Driven Jaynes–Cummings model with a Kerr term: seventh level of a sector

A doublet (σz = ±1, σ₊ = σ₋† = |↑⟩⟨↓|) couples to an untruncated oscillator a. In units of a's quantum,
H = a†a + 1.5σz + 0.1a†²a² + 0.4(aσ₊ + a†σ₋) + 1.5(σ₊ + σ₋).
Enclose the seventh-lowest eigenvalue E among the states that H connects to |0,↓⟩ (no quanta).

Bounds are rounded outwards (lower ones down, upper ones up). Gaps come from the printed numbers.

aσ₊ annihilates |0,↓⟩, and σ₊ and a†σ₋ alternately generate |0,↓⟩, |0,↑⟩, |1,↓⟩, |1,↑⟩, |2,↓⟩, …. In this chain d(n) = ⟨n|H|n⟩ and β(n) = ⟨n−1|H|n⟩², counting sites from 0.
|j,↓⟩: d(2j) = 0.1j² + 0.9j − 1.5, β(2j) = 0.16j.
|j,↑⟩: d(2j+1) = 0.1j² + 0.9j + 1.5, β(2j+1) = 2.25.
Thus d = −1.5, 1.5, −0.5, 2.5, 0.7, 3.7, 2.1, 5.1, … and β = 0, 2.25, 0.16, 2.25, 0.32, 2.25, 0.48, 2.25, ….

For any weight q > 0, a link can lower the energy by at most qψ(n)² + (β/q)ψ(n−1)², by a completed square. So H ≥ diag R, with R(n) = d(n) − q(n) − β(n+1)/q(n+1) and q(0) = 0. For the tail, q(2j) = 0.25j and q(2j+1) = 2.5 give
R(2j) = 0.1j² + 0.9j − 1.5 − 0.25j − 0.9 = 0.1j² + 0.65j − 2.4,
R(2j+1) = 0.1j² + 0.9j + 1.5 − 2.5 − 0.64 = 0.1j² + 0.9j − 1.64.
Beyond site 11, R(n) ≥ R(12) = 5.1 ≥ x = 3.191, so there the pivots of H − x, eliminated inwards by p(n) = d(n) − x − β(n+1)/p(n+1), are at least q(n). From q(12) = 1.5, rounding down:
p(11): 5.309 − 0.96/1.5 → 4.669
p(10): 2.309 − 2.25/4.669 → 1.827
p(9): 3.509 − 0.8/1.827 → 3.071
p(8): 0.509 − 2.25/3.071 → −0.224
p(7): 1.909 + 0.64/0.224 → 4.766
p(6): −1.091 − 2.25/4.766 → −1.564
p(5): 0.509 + 0.48/1.564 → 0.815
p(4): −2.491 − 2.25/0.815 → −5.252
p(3): −0.691 + 0.32/5.252 → −0.631
p(2): −3.691 + 2.25/0.631 → −0.126
p(1): −1.691 + 0.16/0.126 → −0.422
p(0): −4.691 + 2.25/0.422 → 0.64
With six negative pivots, Sylvester's law of inertia allows at most six levels below x, so E ≥ 3.191.

Cutting the chain after site 11 can only raise each level (Ritz). At x = 3.193, rounding up:
p(11): 5.307 → 5.307
p(10): 2.307 − 2.25/5.307 → 1.884
p(9): 3.507 − 0.8/1.884 → 3.083
p(8): 0.507 − 2.25/3.083 → −0.222
p(7): 1.907 + 0.64/0.222 → 4.79
p(6): −1.093 − 2.25/4.79 → −1.562
p(5): 0.507 + 0.48/1.562 → 0.815
p(4): −2.493 − 2.25/0.815 → −5.253
p(3): −0.693 + 0.32/5.253 → −0.632
p(2): −3.693 + 2.25/0.632 → −0.132
p(1): −1.693 + 0.16/0.132 → −0.48
p(0): −4.693 + 2.25/0.48 → −0.005
Seven are negative, so E < 3.193.

Likewise, with more digits and enough sites to converge, for levels 1 to 8:
level | uncoupled | lower | upper
1 | −1.5 | −2.1424 | −2.1423
2 | −0.5 | −1.1708 | −1.1707
3 | 0.7 | −0.0070 | −0.0069
4 | 1.5 | 1.3490 | 1.3491
5 | 2.1 | 2.1401 | 2.1402
6 | 2.5 | 2.8944 | 2.8945
7 | 3.7 | 3.1927 | 3.1928
8 | 3.7 | 4.4330 | 4.4331
Levels 6 and 7 stay at least 0.298 apart.

Levels 6 to 8 have the mean spacing D ≈ 0.769. Each row is a separate certificate, whose pivots keep more digits than the worked ones.
last site kept | lower (pivots) | upper (chain cut there) | gap/D | time
6 | 1.80 (tail) | 4.53 | 3.6 | 3 ms
7 | 1.80 (tail) | 4.43 | 3.4 | 3 ms
8 | 3.19 | 3.49 | 0.39 | 4 ms
10 | 3.19249 | 3.19290 | 5.3e-4 | 3 ms
11 | 3.192725 | 3.192751 | 3.4e-5 | 3 ms
13 | 3.192742127 | 3.192742193 | 8.6e-8 | 4 ms
(tail): set by the least R further out.

The uncertified eigenvector's largest weights are 78.7% on |1,↑⟩, 14.0% on |1,↓⟩ and 3.1% on |2,↑⟩, with ⟨a†a⟩ ≈ 1.07 and ⟨σz⟩ ≈ 0.671.